14 spin-polarized electrons on Haldane's sphere at 2l = 22 with V₁ repulsion

N = 14 spin-polarized electrons share the 23 orbitals of one Landau level on a sphere, a finite shell with l = 11. That is one flux quantum above the value 2l = (3/2) N of the conjugate Laughlin ν = 2/3 state. With n_m the number of pairs of angular momentum 2l − m (m odd), and Haldane's pseudopotentials V_m as coefficients,
H = n₁.
Bound the ground-state energy E.

After allowing for any numerical error, bounds are rounded outwards (lower ones down, upper ones up), and the certificate's constant down. Gaps come from the printed numbers.

The 11 numbers n_m ≥ 0 sum to 91. Spread evenly over the pair states they give 15.47, the mean energy of all 817,190 states. The occupations 11000111111100000111110 of the L_z orbitals give E ≤ 12.27. An unrestricted determinant (0.1 s) gives E ≤ 11.55. The best vector in 20,094 occupation states (2 s) gives E ≤ 10.29. Gaps to the best upper bound are given as shares of the 5.18 gained below that mean.

Minimizing ⟨H⟩ over mean n_m, under conditions that every state obeys, bounds E from below. The rank-k density multipole has the square G_k = 14 + 2 Σ R_k(m) n_m ≥ 0, where the 6j symbol in R_k(m) = 23(−1)^m{11 11 22−m; 11 11 k} makes it a polynomial in x = (22 − m)(23 − m)/264 − 1: R₁ = x, R₂ = (264 x² + x − 88)/175. The nine holes form h_m = n_m − (5/23) w_m ≥ 0 pairs in a channel of w_m states, so n₁ ≥ 215/23, n₃ ≥ 195/23, n₅ ≥ 175/23 and so on.
The G_k with k ≤ 3 leave the bound at the trivial 0.
With G₁, …, G₄ alone, the minimum 4.64 has n₁ ≈ 4.649, n₃ ≈ 35.66, n₉ ≈ 18.08, n₁₁ ≈ 24.01 and n₂₁ ≈ 8.60, where R₄ ≈ −0.341, −0.220, 0.070, −0.283, 0.924 and G₁ = G₂ = G₃ = G₄ = 0. Dually, with rounded multipliers, every V_m ≥ 0.2583 + 0.7503 R₁ + 0.9178 R₂ + 0.7238 R₃ + 0.3031 R₄, and Σ R_k n_m ≥ −7, so E ≥ 91·0.2583 − 7·2.6950 ≥ 4.64.
With G₁, …, G₅ alone, the minimum 5.21 has n₁ ≈ 5.21, n₃ ≈ 34.07, n₉ ≈ 29.22, n₁₁ ≈ 8.49, n₁₇ ≈ 11.90 and n₁₉ ≈ 2.10, where R₅ ≈ −0.463, 0.173, −0.354, −0.114, 0.143, −0.406 and G₁ = G₂ = G₃ = G₄ = G₅ = 0. Dually, again with rounded multipliers, every V_m ≥ 0.2933 + 0.7867 R₁ + 0.9823 R₂ + 0.7953 R₃ + 0.4045 R₄ + 0.1004 R₅, so E ≥ 91·0.2933 − 7·3.0692 ≥ 5.20.
With G₁, …, G₈ alone, the minimum 5.24 has n₁ ≈ 5.247, n₃ ≈ 33.95, n₉ ≈ 31.35, n₁₁ ≈ 3.59, n₁₅ ≈ 10.98, n₁₇ ≈ 1.61 and n₂₁ ≈ 4.28, where R₈ ≈ −0.225, −0.060, −0.217, −0.146, 0.099, −0.402, 0.727 and G₁ = G₂ = G₃ = G₄ = G₅ = G₈ = 0.
With G₁, …, G₁₀ alone, the minimum 5.65 has n₁ ≈ 5.65, n₃ ≈ 31.61, n₅ ≈ 3.77, n₇ ≈ 3.38, n₉ ≈ 13.67, n₁₁ ≈ 21.75, n₁₅ ≈ 1.20, n₁₇ ≈ 5.00 and n₂₁ ≈ 4.96, where R₁₀ ≈ −0.063, −0.349, 0.258, −0.272, 0.254, −0.090, 0.329, −0.092, 0.583 and G₁ = G₂ = G₃ = G₄ = G₅ = G₈ = G₉ = G₁₀ = 0.
Each row gives the bound, and the multipole that its minimum violates most, both from unrounded n_m.
conditions | E ≥ | gap | worst multipole | time
G_k, k ≤ 3 | 0.00 | 199% | G₄ = −39 | <1 ms
G_k, k ≤ 4 | 4.64 | 109% | G₁₁ = −23 | 1 ms
G_k, k ≤ 5 | 5.21 | 98% | G₈ = −18 | 1 ms
G_k, k ≤ 6 | 5.21 | 98% | G₈ = −18 | 2 ms
G_k, k ≤ 8 | 5.24 | 97% | G₉ = −25 | 3 ms
G_k, k ≤ 10 | 5.65 | 90% | G₁₁ = −18 | 3 ms
G_k, k ≤ 12 | 6.68 | 70% | G₁₃ = −6.4 | 3 ms
G_k, k ≤ 16 | 6.91 | 65% | G₂₀ = −1.6 | 4 ms
G_k, k ≤ 20 | 6.92 | 65% | all ≥ 0 | 7 ms
all G_k, holes | 9.34 | 18% | all ≥ 0 | 10 ms

A rounded certificate for the full linear program subtracts
h₁
from H, leaving the constant 9.3478 and pair energies ≥ 0.0000. So E ≥ 0 + 9.3478 ≥ 9.34. The best trial state's excess of 0.95 over that sits, by unrounded values, in h₁ (100%).

For cubic O, O†O + OO† has no three-body part, so it constrains the n_m too. Its positivity for O = a†a†a† (T1: 29 blocks up to 4×4, 70 ms) leaves the bound as it is. Adding O = a†a†a (T2: 33 blocks up to 11×11, 0.2 s) gives 9.36 (gap 18%). In all, 9.36 ≤ E ≤ 10.29, with the lower bound from the run with T2, whose own certificate isn't printed.

The mean n_m for m ≤ 19 at each optimum, and the structure factor from all the unrounded n_m (uncertified):
m | x | spread evenly | linear program | + T1, T2 | best trial
1 | 0.75 | 15.47 | 9.35 | 9.37 | 10.28
3 | 0.44 | 14.03 | 18.90 | 20.33 | 18.20
5 | 0.16 | 12.59 | 17.55 | 12.40 | 13.10
7 | −0.09 | 11.15 | 6.74 | 8.70 | 10.44
9 | −0.31 | 9.71 | 5.87 | 9.80 | 9.78
11 | −0.50 | 8.27 | 8.32 | 10.12 | 8.79
13 | −0.66 | 6.83 | 10.09 | 7.62 | 7.22
15 | −0.79 | 5.40 | 9.30 | 5.26 | 5.53
17 | −0.89 | 3.96 | 2.39 | 3.58 | 3.98
19 | −0.95 | 2.52 | 1.52 | 2.56 | 2.56
G_k/14 for k = 1, …, 12, linear program: 0, 0.15, 0, 0, 1.83, 0.93, 0.29, 0.75, 0.34, 0.60, 0.19, 0.
+ T1, T2: 0.00, 0.07, 0.15, 0.28, 0.96, 1.36, 0.75, 0.49, 0.33, 0.21, 0.15, 0.20.
Best trial: 0.03, 0.06, 0.19, 0.47, 0.90, 1.00, 0.73, 0.51, 0.37, 0.29, 0.25, 0.27.

With the same H and other fluxes:
2l | E ≥ | E ≤
20 | 13.00 | 13.01
21 | 11.18 | 11.19
22 | 9.36 | 10.29
23 | 8.30 | 9.21
The cusp E(21) + E(23) − 2E(22) lies between −1.10 and 1.68, which leaves its sign open.